Relaxation rate of a birth–death process with self-repressed production

A count n = 0, 1, 2, … rises by one at rate b(n) = 0.1n(n − 1) + 6/(n + 3) (pairwise autocatalysis + self-repressed production) and falls by one at rate d(n) = 0.25n(n − 1) + 0.5 min(n, 6) (pairwise competition + service). Bound the generator's gap Δ, with no cut-off on n.

Bounds are rounded outwards (lower ones down, upper ones up), and the constant B in Hardy's inequality is rounded up. Percentages come from the printed bounds.

For any observable f, the differences f(n+1) − f(n) decay under a tridiagonal matrix whose row n is −d(n), a(n) = b(n) + d(n+1), −b(n+1). Constants drop out, so its lowest level is Δ. A positive trial vector with successive ratios v(n) gives Chen's Barta-type bound Δ ≥ inf κ(n), κ = a(n) − d(n)/v(n−1) − b(n+1)v(n).
With v = 1, κ = (3n³ + 21n² + 36n + 60)/[10(n + 3)(n + 4)] for n ≥ 6, and runs 1, 1.1, 1.3, 54/35, 1.81, 25/12, …. Its least value is at n = 0, so Δ ≥ 1.

From π(n+1)/π(n) = b(n)/d(n+1), the equilibrium π runs 0.086, 0.342, 0.342, 0.160, 0.051, 0.014, 0.0037, …, with median 2. Hardy's inequality gives Δ ≥ 1/(4B), where B is the largest product of a tail's probability and the resistance Σ1/(πb) between it and the median. From the unrounded π, the largest on each side are 0.4278 × 1.948 for n ≤ 1 and 0.2299 × 2.087 for n ≥ 3. So Δ ≥ 1/(4 × 0.834) ≥ 0.299.

To force κ ≥ x, take p(n) = b(n+1)v(n) from the pivots p(n) = a(n) − x − b(n)d(n)/p(n−1):
n | b | d | a | p at x = 1.24, rounded down | at 1.26, up
0 | 2 | 0 | 2.5 | 1.26 | 1.24
1 | 1.5 | 0.5 | 3 | 1.16 | 1.14
2 | 1.4 | 1.5 | 4.4 | 1.34 | 1.3
3 | 1.6 | 3 | 6.6 | 1.77 | 1.65
4 | 72/35 | 5 | 669/70 | 2.5 | 2.07
5 | 2.75 | 7.5 | 13.25 | 3.76 | 2.03
6 | 11/3 | 10.5 | 103/6 | – | −3.05
As p(5) ≥ b(6), continue with v = 1. Then κ(6 + j) − 1.24 ≥ (15j³ + 313j² + 1882j + 2820)/[50(j + 9)(j + 10)] ≥ 0, so Δ ≥ 1.24. The pivot −3.05 shows that a finite block has a level at or below 1.26, so Δ ≤ 1.26.

The same two tests, with x optimized:
pivots kept | tail v | Δ ≥ | Δ ≤ | width over the best upper bound | seconds
2 | 1 | 1.07 | 1.85 | 62% | 0.1
4 | 1 | 1.213 | 1.36 | 12% | 0.09
6 | 1 | 1.2462 | 1.265 | 1.5% | 0.09
8 | 1 | 1.24866 | 1.2513 | 0.21% | 0.08
10 | 1 | 1.24904 | 1.24939 | 0.028% | 0.09
12 | 1 | 1.24909 | 1.24914 | 0.0040% | 0.09
14 | 1 | 1.24909 | 1.24911 | 0.0016% | 0.09

So 1.24909 ≤ Δ ≤ 1.24911, a width of 0.0016% of the upper bound. Hardy reaches 24% of that bound, and v = 1 reaches 80%. The test function n has ⟨b⟩/Var n ≈ 1.58/1.24, about 1.02 times that bound (uncertified).